A Delsarte–Yudin test of a cyclic code of length 20 and dimension 5 over GF(3) as a ground state of 1/r⁴ on S³⁹

N = 243 classical particles lie on the unit sphere in ℝ⁴⁰, and r is the chord between two. The energy E sums 1/r⁴ over all 29403 pairs, and E₀ is its minimum. The candidate is the sequences of length 20 over GF(3) that obey the linear recurrence with characteristic polynomial z⁵ + 2z⁴ + z³ + 2z² + 1, with each symbol replaced by a vertex of an equilateral triangle centred at 0 and the whole vector normalized.

Bounds are rounded outwards (lower ones down, upper ones up). Unlike other decimals, differences from a bound (also as percentages) use its printed value.

Words that differ in w places have the inner product 1 − (3/40)w. The code is linear, and listing it gives each word's partners as 40 at w = 11, 60 at w = 12, 120 at w = 14, 20 at w = 18, 2 at w = 20.

With t = x·y = 1 − r²/2, a pair has f(t) = 1/(2 − 2t)². The zonal polynomials of S³⁹ are P₁ = t, P₂ = (40t² − 1)/39, P₃ = (14t³ − t)/13, P₄ = (616t⁴ − 84t² + 1)/533, … Decimals are calculated from unrounded values, and then rounded.
t | partners n | f | P₂ | P₃ | P₄
−1/2 | 2 | 1/9 | 3/13 | −5/52 | 37/1066
−7/20 | 20 | 100/729 | 1/10 | −77/4000 | −71/820000
−1/20 | 120 | 100/441 | −3/130 | 193/52000 | 0.0014894
1/10 | 60 | 25/81 | −1/65 | −43/6500 | 277/666250
7/40 | 40 | 400/1089 | 3/520 | −3199/416000 | −0.0018663
So E/N = ½ Σ n f = 31.6937. The candidate's structure factors S_k = 1 + Σ n P_k are S₁ = 0, S₂ = 0, S₃ = 1701/10400, S₄ = 1.1967, so it's a 2-design. Any configuration's S_k are sums of squares, and for h = Σ c_k P_k,
2E/N = 243c₀ − h(1) + Σ n (f − h) + Σ_(k≥1) c_k S_k.
A bound needs h ≤ f and c₁, c₂, … ≥ 0.

In an ideal 3-design, the 242 partners would have Σt = −1, Σt² = 203/40, Σt³ = −1. Gauss quadrature puts them at the roots of 8080t² + 1560t − 163, that is at −0.2683, 0.0752, with weights 55.89, 186.11. Let h touch f nearby. The divided differences of f at −4/15, −4/15, 1/13, 1/13 are
order 0: 225/1444, 225/1444, 169/576, 169/576
order 1: 3375/13718, 27755/69312, 2197/3456
order 2: 197275/438976, 284765/415872
order 3: 0.684956
Newton's products expand as
t + 4/15 = 4/15 + P₁
(t + 4/15)² = 173/1800 + (8/15) P₁ + (39/40) P₂
(t + 4/15)²(t − 1/13) = 139/23400 + (4157/40950) P₁ + (89/200) P₂ + (13/14) P₃
So h = 0.268685 + 0.555239 P₁ + 0.742969 P₂ + 0.63603 P₃. The slack f − h = (4225/2633856)(t + 4/15)²(t − 1/13)²(541 − 427t)/(1 − t)² is nonnegative on [−1, 1). Hence E₀/N ≥ (243c₀ − h(1))/2 ≈ (243 × 0.268685 − 152689/69312)/2, and
31.543 ≤ E₀/N ≤ 31.694.

These bounds differ by 0.151, which is 13% of the 1.15 saved over random positions. Of the slack, 6.5% comes from t = −1/2, 5.1% from t = −7/20, 24.8% from t = −1/20, 1.4% from t = 1/10, 27.5% from t = 7/40 and 34.7% from S₃.

Lower degrees give 30.0 (degree 1, contacts at −0.004) and 30.80 (degree 2, contacts at −1, 0.017).